Certified bond orders and spin correlations of a ring of 5 sites in the Hubbard model

The five sites have one orbital each, and the five bonds are 1–2–3–4–5 and 1–5. The Hamiltonian is H = −t Σ hᵢⱼ + U Σ nᵢ↑nᵢ↓, where hᵢⱼ = Σσ (c†ᵢσ cⱼσ + h.c.) hops along a bond. Here t = −1 and U = 4, so energies are in units of |t|.

Consider the lowest state of this finite lattice model with three electrons and total spin S = Sᶻ = 1/2, or the equal mixture if there are several. We bound its expectation values of four local operators X, such as h₁₂, n₁↑n₁↓ and S₁·S₂. A bond's order is ⟨hᵢⱼ⟩/2.

Bounds are rounded outwards (lower ones down, upper ones up, after a tiny safety margin that can shift even round values). Ratios and percentages come from the printed numbers.

The one-electron levels are −1.618 (twice), 0.618 (twice) and 2, so three free electrons leave an open shell, with three in the two orbitals at −1.618. A numerical eigenvector of spin 1/2 over 50 determinants shows that the lowest doublet has ⟨H⟩ ≤ −3.9217, against −3.4774 for the best determinant found, a correlation energy of 0.4443. So that doublet's ⟨X⟩ lies between the least and greatest values over all moments that obey its ceiling on ⟨H⟩, make ⟨A†B⟩ a positive semidefinite matrix, and have ⟨A†Z⟩ = 0 for Z = Σnᵢ − 3 and the total Sᶻ − 1/2 and S⁺. Operators that lead to an impossible sector are set to annihilate the state. They are also invariant under the 10 permutations of the sites that preserve H. A and B run over 1, cᵢσ, nᵢ, nᵢ↑nᵢ↓, cᵢ↑cᵢ↓ and the spins Sᵢ and the families below, together with adjoints, spin-rotated images and i ↔ j.

level | added | moments | ⟨H⟩ ≥ | room under the ceiling | room/correlation energy | seconds for all X
1 | nᵢ↓cᵢ↑ on the 5 sites | 31 | −4.2513 | 0.3296 | 74% | 0.3
2 | Sᶻᵢcⱼ↑ + S⁻ᵢcⱼ↓ on the 5 bonds; Sᶻᵢcₖ↑ + S⁻ᵢcₖ↓ on the 5 pairs i, k two bonds apart | 91 | −4.0527 | 0.1310 | 29% | 0.9
3 | c†ᵢσ cⱼσ′ and cᵢσ cⱼσ′ on the 5 bonds; c†ⱼ↓cᵢ↑cᵢ↓ on the 5 bonds; nᵢcⱼ↑ on the 5 bonds; the spin-½ parts of c†cc, one factor per site, on the 5 connected triples | 288 | −3.9248 | 0.0031 | 0.70% | 7.3
4 | stationarity conditions, ⟨[H, A†B]⟩ = 0, true of any eigenstate, for A and B of the form cᵢ↑ or nᵢ↓cᵢ↑ | 288 | −3.9247 | 0.0030 | 0.68% | 7.1

Each end of each interval on ⟨X⟩ has its own verified certificate.

X | level 1 | level 2 | level 3 | level 4 | symmetry-averaged trial state
h₁₂ | [−0.956, −0.784] | [−0.940, −0.804] | [−0.8912, −0.8682] | [−0.8838, −0.8758] | −0.8808
n₁↑n₁↓ | [−0.001, 0.043] | [0.004, 0.039] | [0.0209, 0.0268] | [0.0228, 0.0249] | 0.0241
S₁·S₂ | [−0.27, 0.12] | [−0.129, −0.032] | [−0.0940, −0.0819] | [−0.0931, −0.0826] | −0.0889
S₁·S₃ | [−0.27, 0.12] | [−0.109, −0.007] | [−0.0509, −0.0377] | [−0.0501, −0.0384] | −0.0431

A worse trial state raises the ceiling. At level 3 the interval for h₁₂ then grows like this:

ceiling raised by | room | interval | width/√room
0 | 0.0031 | [−0.8912, −0.8682] | 0.41
0.003 | 0.0061 | [−0.8956, −0.8632] | 0.41
0.009 | 0.0121 | [−0.9017, −0.8559] | 0.42
0.05 | 0.0531 | [−0.9224, −0.8267] | 0.42

From the first row to the third, the width goes as the room to the power 0.51, near the ½ expected if the least energy at fixed ⟨X⟩ is quadratic in ⟨X⟩.